Density-matrix bounds for triacetylene (C₆H₂) as the C1–C2 bond stretches, (6e, 6o)

The model geometry is linear, with these bond lengths in Å: C1–C2, C5–C6 1.21; C2–C3, C4–C5 1.35; C3–C4 1.22; C1–H1, C6–H2 1.05. From there C1–C2 is set to r = 1, 1.21, 1.5, 1.8, 2.1, 2.4 and 3 Å, the pieces moving rigidly. At each point H is the Coulomb Hamiltonian of 6 electrons in the 6 natural orbitals of a ¹A₁ CASSCF/6-31G solution, with 16 inner orbitals (12 a₁, 2 b₁, 2 b₂) kept full. This finite model is defined by its integrals in double precision, and its lower bounds say nothing about the continuum.

Orbitals at 1.21 Å (C2v labels; main atomic weights):
1 (a₁): σ(C1–C2); C1 2p 29%, C2 2p 28%, C2 2s 22%
2 (b₁), 3 (b₂): π(C1–C2); C1 2p 49%, C2 2p 48%
4 (b₁), 5 (b₂): π*(C1–C2); C1 2p 50%, C2 2p 45%
6 (a₁): σ*(C1–C2); C2 2s 39%, C1 2s 36%

E(r) is H's lowest singlet eigenvalue, in millihartree (mEh) from −228.100 hartree. The correlation energy will mean its depth below the restricted Hartree–Fock solution of H that is reached from Φ, the closed-shell determinant of these orbitals with most weight in that state. How do the lower bounds hold up along this path, and do MP2 or coupled cluster fall below them?

Energy bounds are rounded outwards (lower ones down, upper ones up), and MP2, CCSD and CCSD(T) energies towards E. The bounds' gaps, and the percentages that follow, come from the printed numbers.

⟨H⟩ is linear in the one- and two-electron density matrices (the moments), so its minimum under conditions that every state obeys is a lower bound, here certified in interval arithmetic. The minimizing moments are called the optimum. With annihilators a, occupations n = a†a and their total N, ⟨B†B⟩ ≥ 0 for any linear combination B of monomials aa (D), a†a† (Q) or a†a (G). For aaa (T1) or a†aa (T2), the three-electron terms cancel in ⟨B†B + BB†⟩ ≥ 0. The moments are spin-invariant, and obey the sum rules ⟨X(N − 6)⟩ = ⟨XS_z⟩ = 0 for X = 1 or a†a.

Full CI gives the trial state Ψ (¹A₁), which is numerically exact, so the gaps below are the lower bounds' own slack.
r | natural occupations | weight of Φ | correlation energy | E ≤
1 Å | 1.99 1.96 1.96 0.04 0.04 0.01 | 0.96 | 79.5 | 44.590
1.21 Å | 1.98 1.94 1.94 0.06 0.06 0.02 | 0.93 | 106 | −106.425
1.5 Å | 1.96 1.87 1.87 0.13 0.13 0.04 | 0.86 | 154 | −30.198
1.8 Å | 1.90 1.70 1.70 0.30 0.30 0.11 | 0.69 | 216 | 100.75
2.1 Å | 1.75 1.41 1.41 0.58 0.58 0.26 | 0.41 | 260 | 189.49
2.4 Å | 1.53 1.20 1.20 0.79 0.79 0.48 | 0.22 | 314 | 230.773
3 Å | 1.20 1.06 1.06 0.94 0.94 0.80 | 0.10 | 420 | 252.193

Lower bounds, with each gap as a share of the correlation energy:
r | DQ | DQG | DQG+T1 | DQG+T1+T2
1 Å | −255 (377%) | 41.77 (3.5%) | 42.965 (2.0%) | 44.279 (0.39%)
1.21 Å | −551 (419%) | −111.03 (4.3%) | −109.33 (2.7%) | −107.142 (0.68%)
1.5 Å | −731 (455%) | −39.68 (6.2%) | −35.98 (3.8%) | −32.044 (1.2%)
1.8 Å | −899 (463%) | 87.38 (6.2%) | 93.45 (3.4%) | 97.44 (1.5%)
2.1 Å | −1074 (486%) | 175.19 (5.5%) | 182.73 (2.6%) | 187.04 (0.94%)
2.4 Å | −1225 (464%) | 220.40 (3.3%) | 227.04 (1.2%) | 229.416 (0.43%)
3 Å | −1445 (404%) | 249.32 (0.68%) | 251.422 (0.18%) | 251.765 (0.10%)
mean seconds | 0.02 | 0.03 | 0.05 | 0.2

Next is the DQG optimum, uncertified. An eigenvalue is the least value of a condition's mean square over B with coefficients of norm 1 (– if above −10⁻⁵).
r | DQG gap | largest difference from Ψ's occupations | T1 eigenvalue | T2 eigenvalue | gap closed by T1
1 Å | 2.82 | 0.0019 | −0.0023 | −0.0030 | 42%
1.21 Å | 4.605 | 0.0053 | −0.0037 | −0.0050 | 37%
1.5 Å | 9.482 | 0.016 | −0.0071 | −0.011 | 39%
1.8 Å | 13.37 | 0.011 | −0.019 | −0.025 | 45%
2.1 Å | 14.30 | 0.024 | −0.045 | −0.070 | 53%
2.4 Å | 10.373 | 0.068 | −0.089 | −0.14 | 64%
3 Å | 2.873 | 0.093 | −0.11 | −0.20 | 73%

At 1.21 Å, Ψ has the leading weights |222000⟩ 0.931, |211110⟩ 0.019, |202200⟩ 0.016 (digits are occupations of that point's natural orbitals, in order). The DQG optimum violates T2, for example on orbitals 1 [σ(C1–C2)], 3 [π(C1–C2)], 4, 5 [π*(C1–C2)] and 6 [σ*(C1–C2)]. Take B₁ = a†₄↓a₅↑a₃↑ and B₂ = a†₄↓a₆↑a₁↑ (braces are anticommutators).
rounded mean of | Ψ | DQG
{B₁†, B₁} = n₃↑(1−n₄↓)n₅↑ + (1−n₃↑)n₄↓(1−n₅↑) = n₄↓ − n₃↑n₄↓ + n₃↑n₅↑ − n₄↓n₅↑ | 0.0012 | 0.0011
{B₂†, B₂} = n₁↑(1−n₄↓)n₆↑ + (1−n₁↑)n₄↓(1−n₆↑) | 0.0015 | 0.0005
{B₁†, B₂} = [(1−n₄↓) + n₄↓]a†₃↑a†₅↑a₆↑a₁↑ = a†₃↑a†₅↑a₆↑a₁↑ | −0.0008 | −0.0015
In the last column the cross term's size exceeds the Cauchy–Schwarz limit √(0.0011×0.0005) = 0.0007. For B = B₁ + B₂, ⟨B†B + BB†⟩ = 0.0011 + 0.0005 − 2×0.0015 = −0.0014, against 0.0011 in Ψ. Alone, this 2×2 block gives E ≥ −111.01, closing 0.4% of the gap.

That optimum also violates T1, for example on orbitals 2, 3 [π(C1–C2)] and 4, 5 [π*(C1–C2)]. Take B₁ = a₅↑a₄↑a₃↓ and B₂ = a₄↓a₄↑a₂↑.
rounded mean of | Ψ | DQG
{B₁†, B₁} = n₃↓n₄↑n₅↑ + (1−n₃↓)(1−n₄↑)(1−n₅↑) = 1 − n₃↓ − n₄↑ − n₅↑ + n₃↓n₄↑ + n₃↓n₅↑ + n₄↑n₅↑ | 0.0075 | 0.0077
{B₂†, B₂} = n₂↑n₄↑n₄↓ + (1−n₂↑)(1−n₄↑)(1−n₄↓) | 0.0009 | −0.0002
{B₁†, B₂} = [n₄↑ + (1−n₄↑)]a†₃↓a†₅↑a₄↓a₂↑ = a†₃↓a†₅↑a₄↓a₂↑ | −0.0014 | −0.0032
The last column's −0.0002 for B₂ is already impossible, and the cross term makes it worse. For B = B₁ + 2B₂, ⟨B†B + BB†⟩ = 0.0077 − 4×0.0002 − 4×0.0032 = −0.0059, against 0.0055 in Ψ. Alone, this 2×2 block gains next to nothing.

At 2.1 Å, where the DQG gap is largest in mEh, Ψ has the leading weights |222000⟩ 0.412, |211110⟩ 0.121, |202200⟩ 0.112. The DQG optimum violates T2, for example on orbitals 2, 3 [π(C1–C2)], 4, 5 [π*(C1–C2)] and 6 [σ*(C1–C2)]. Take B₁ = a†₆↓a₃↑a₂↑ and B₂ = a†₆↓a₅↑a₄↑.
rounded mean of | Ψ | DQG
{B₁†, B₁} = n₂↑n₃↑(1−n₆↓) + (1−n₂↑)(1−n₃↑)n₆↓ = n₆↓ + n₂↑n₃↑ − n₂↑n₆↓ − n₃↑n₆↓ | 0.449 | 0.479
{B₂†, B₂} = n₄↑n₅↑(1−n₆↓) + (1−n₄↑)(1−n₅↑)n₆↓ | 0.077 | −0.008
{B₁†, B₂} = [(1−n₆↓) + n₆↓]a†₂↑a†₃↑a₅↑a₄↑ = a†₂↑a†₃↑a₅↑a₄↑ | 0.073 | 0.103
The last column's −0.008 for B₂ is already impossible, and the cross term makes it worse. For B = B₁ − 3B₂, ⟨B†B + BB†⟩ = 0.479 − 9×0.008 − 6×0.103 = −0.211, against 0.704 in Ψ. Alone, this 2×2 block gives E ≥ 175.43, closing 1.7% of the gap.

That optimum also violates T1, for example on orbitals 2 [π(C1–C2)], 4 [π*(C1–C2)] and 6 [σ*(C1–C2)]. Take B₁ = a₆↓a₆↑a₄↑ and B₂ = a₄↑a₂↓a₂↑.
rounded mean of | Ψ | DQG
{B₁†, B₁} = n₄↑n₆↑n₆↓ + (1−n₄↑)(1−n₆↑)(1−n₆↓) = 1 − n₄↑ − n₆↑ − n₆↓ + n₄↑n₆↑ + n₄↑n₆↓ + n₆↑n₆↓ | 0.608 | 0.671
{B₂†, B₂} = n₂↑n₂↓n₄↑ + (1−n₂↑)(1−n₂↓)(1−n₄↑) | 0.003 | 0.001
{B₁†, B₂} = [n₄↑ + (1−n₄↑)]a†₆↑a†₆↓a₂↓a₂↑ = a†₆↑a†₆↓a₂↓a₂↑ | −0.039 | −0.106
In the last column the cross term's size exceeds the Cauchy–Schwarz limit √(0.671×0.001) = 0.026. For B = B₁ + 4B₂, ⟨B†B + BB†⟩ = 0.671 + 16×0.001 − 8×0.106 = −0.161, against 0.344 in Ψ. Alone, this 2×2 block gives E ≥ 175.38, closing 1.3% of the gap.

At 3 Å, Ψ has the leading weights |211110⟩ 0.109, |222000⟩ 0.100, |112101⟩ 0.085. The DQG optimum violates T1, for example on orbitals 1 [σ(C1–C2)], 2, 3 [π(C1–C2)] and 6 [σ*(C1–C2)]. Take B₁ = a₃↓a₃↑a₁↑, B₂ = a₂↓a₂↑a₁↑ and B₃ = a₆↓a₆↑a₁↑.
rounded mean of | Ψ | DQG
{B₁†, B₁} = n₁↑n₃↑n₃↓ + (1−n₁↑)(1−n₃↑)(1−n₃↓) = 1 − n₁↑ − n₃↑ − n₃↓ + n₁↑n₃↑ + n₁↑n₃↓ + n₃↑n₃↓ | 0.346 | 0.254
{B₂†, B₂} = n₁↑n₂↑n₂↓ + (1−n₁↑)(1−n₂↑)(1−n₂↓) | 0.346 | 0.254
{B₃†, B₃} = n₁↑n₆↑n₆↓ + (1−n₁↑)(1−n₆↑)(1−n₆↓) | 0.001 | 0.032
{B₁†, B₂} = [n₁↑ + (1−n₁↑)]a†₃↑a†₃↓a₂↓a₂↑ = a†₃↑a†₃↓a₂↓a₂↑ | 0.000 | −0.080
{B₁†, B₃} = [n₁↑ + (1−n₁↑)]a†₃↑a†₃↓a₆↓a₆↑ = a†₃↑a†₃↓a₆↓a₆↑ | −0.007 | −0.114
{B₂†, B₃} = [n₁↑ + (1−n₁↑)]a†₂↑a†₂↓a₆↓a₆↑ = a†₂↑a†₂↓a₆↓a₆↑ | −0.007 | −0.114
For B = B₁ + B₂ + 2B₃, the last column gives ⟨B†B + BB†⟩ = 0.254 + 0.254 + 4×0.032 − 2×0.080 − 4×0.114 − 4×0.114 = −0.436, against 0.640 in Ψ. Alone, this 3×3 block, the better of two tried, gives E ≥ 249.43, closing 3.8% of the gap.

MP2, CCSD (iterated from the CISD amplitudes) and CCSD(T) are floating-point values for the same H, on the restricted Hartree–Fock solution that Φ relaxes to. A value below a lower bound is marked with the first rung that shows it. A – means that the method was not run, the reference being too poor, or did not converge. Unmarked values lie above E.
r | HOMO–LUMO gap (hartree) | MP2 | CCSD | CCSD(T)
1 Å | 0.97 | 53.5 | 45.02 | 45.01
1.21 Å | 0.74 | −97.7 | −105.23 | −105.25
1.5 Å | 0.53 | −25.9 | −26.7 | −26.8
1.8 Å | 0.41 | 195.6 | 108.2 | 82.3 < DQG
2.1 Å | 0.38 | 394.6 | 212.6 | 66.6 < DQG
2.4 Å | 0.28 | 494.2 | – | –
3 Å | 0.17 | 590.7 | – | –
CCSD(T) is below this H's exact energy at 1.8 Å and 2.1 Å, at 2.1 Å by at least 187.04 − 66.6 = 120.44 mEh (46% of the correlation energy).

One point's lower bound and another's upper bound enclose E(3 Å) − E(1.21 Å), which the trial energies put at 358.618.
conditions | at least | at most | width over that
DQG | 249.32 − (−106.425) = 355.745 | 252.193 − (−111.03) = 363.223 | 2.1%
DQG+T1 | 251.422 − (−106.425) = 357.847 | 252.193 − (−109.33) = 361.523 | 1.0%
DQG+T1+T2 | 251.765 − (−106.425) = 358.19 | 252.193 − (−107.142) = 359.335 | 0.32%
DQG proves that 1.21 Å is the lowest of these points in this orbital space, whereas DQ cannot rule out 1 Å, 1.5 Å, 1.8 Å, 2.1 Å, 2.4 Å or 3 Å.